Sums of squares for a spin-½ chain with XXZ, ZXX and Z terms

Each site n ∈ ℤ has a spin ½, with Pauli matrices Xₙ, Yₙ, Zₙ, and

H = Σₙ [−XₙXₙ₊₁Zₙ₊₂ − ZₙXₙ₊₁Xₙ₊₂ + 0.5 Zₙ].

Bound the ground-state energy per site, e, by writing H as a constant plus squares.

Bounds are rounded outwards (lower ones down, upper ones up). Gaps come from the printed numbers.

Term by term, e ≥ −2.5. Anticommuting terms do better, with a term shared among its translates where that helps: (−0.5X₁X₂Z₃ − 0.5X₂X₃Z₄ + 0.5Z₂)² = 0.75 and (−(1/3)Z₁X₂X₃ − (1/3)Z₂X₃X₄ − (1/3)Z₃X₄X₅)² = 1/3, so e ≥ −√0.75 − √(1/3) ≥ −1.444.

A square A†A has a nonnegative mean, and a Pauli string's lies in [−1, 1]. Write ≃ for equality once summed over translates.
A = 8 + 3Z₃ − 3X₁X₂Z₃ − 4X₂X₃Z₄ − 4X₃X₄Z₅ has A†A = 114 + 48Z₃ − 18X₁X₂ − 48X₁X₂Z₃ − 64X₂X₃Z₄ − 64X₃X₄Z₅ ≃ 114 + 48Z₁ − 18X₁X₂ − 176X₁X₂Z₃.
B = 8 + 3Z₃ + 2X₂X₃ − 3Z₁X₂X₃ − 4Z₂X₃X₄ − 3Z₃X₄X₅ has B†B = 111 − 12Z₁ + 48Z₃ + 32X₂X₃ − 18X₄X₅ − 48Z₁X₂X₃ − 64Z₂X₃X₄ − 48Z₃X₄X₅ ≃ 111 + 36Z₁ + 14X₁X₂ − 160Z₁X₂X₃.
The summand of H is then ≃ 0.0057 A†A + 0.0062 B†B − 1.338 + 0.0032 Z₁ + 0.0158 X₁X₂ + 0.0032 X₁X₂Z₃ − 0.008 Z₁X₂X₃, so e ≥ −1.338 − 0.0032 − 0.0158 − 0.0032 − 0.008 = −1.3682.

Matrix-product states of bond dimension χ give e ≤ −1.162 (χ = 2), −1.244 (χ = 4) and −1.248 (χ = 8 to 32). From its unrounded means, the best has ⟨A†A⟩ = 9.5 and ⟨B†B⟩ = 7.47. With their weights these contribute 0.054 + 0.046 = 0.100 to its excess of about 0.120 over −1.3682, and the leftover strings the rest. The best product state found has −1.076, which puts the correlation energy at about 0.172. Gaps to −1.248 below are fractions of that.

A semidefinite program finds the best squares built from all strings, of limited length, in a window of sites, with leftover terms of H bounded by their size:

most factors | most sites spanned | window | strings | e ≥ | gap | time
1 | 1 | 4 | 13 | −2.5 | 728% | 0.01 s
1 | 1 | 12 | 37 | −2.5 | 728% | 0.02 s
2 | 2 | 4 | 40 | −1.50001 | 147% | 0.02 s
2 | 2 | 10 | 112 | −1.481 | 135% | 0.09 s
2 | 3 | 6 | 100 | −1.358 | 64% | 0.07 s
3 | 3 | 4 | 112 | −1.50001 | 147% | 0.06 s
3 | 3 | 6 | 208 | −1.285 | 22% | 0.5 s
2 | 3 | 10 | 184 | −1.344 | 56% | 0.4 s
3 | 3 | 8 | 304 | −1.271 | 13% | 3 s
3 | 4 | 6 | 397 | −1.284 | 21% | 2 s

So −1.271 ≤ e ≤ −1.248. The lower bound comes from the row (3, 3, 8), by a separate certificate that is not printed.

uncertified mean | best row's optimum | trial state
XₙXₙ₊₁Zₙ₊₂ | 0.507 | 0.469
ZₙXₙ₊₁Xₙ₊₂ | 0.507 | 0.469
Zₙ | −0.515 | −0.622
XₙXₙ₊₁ | −0.381 | −0.437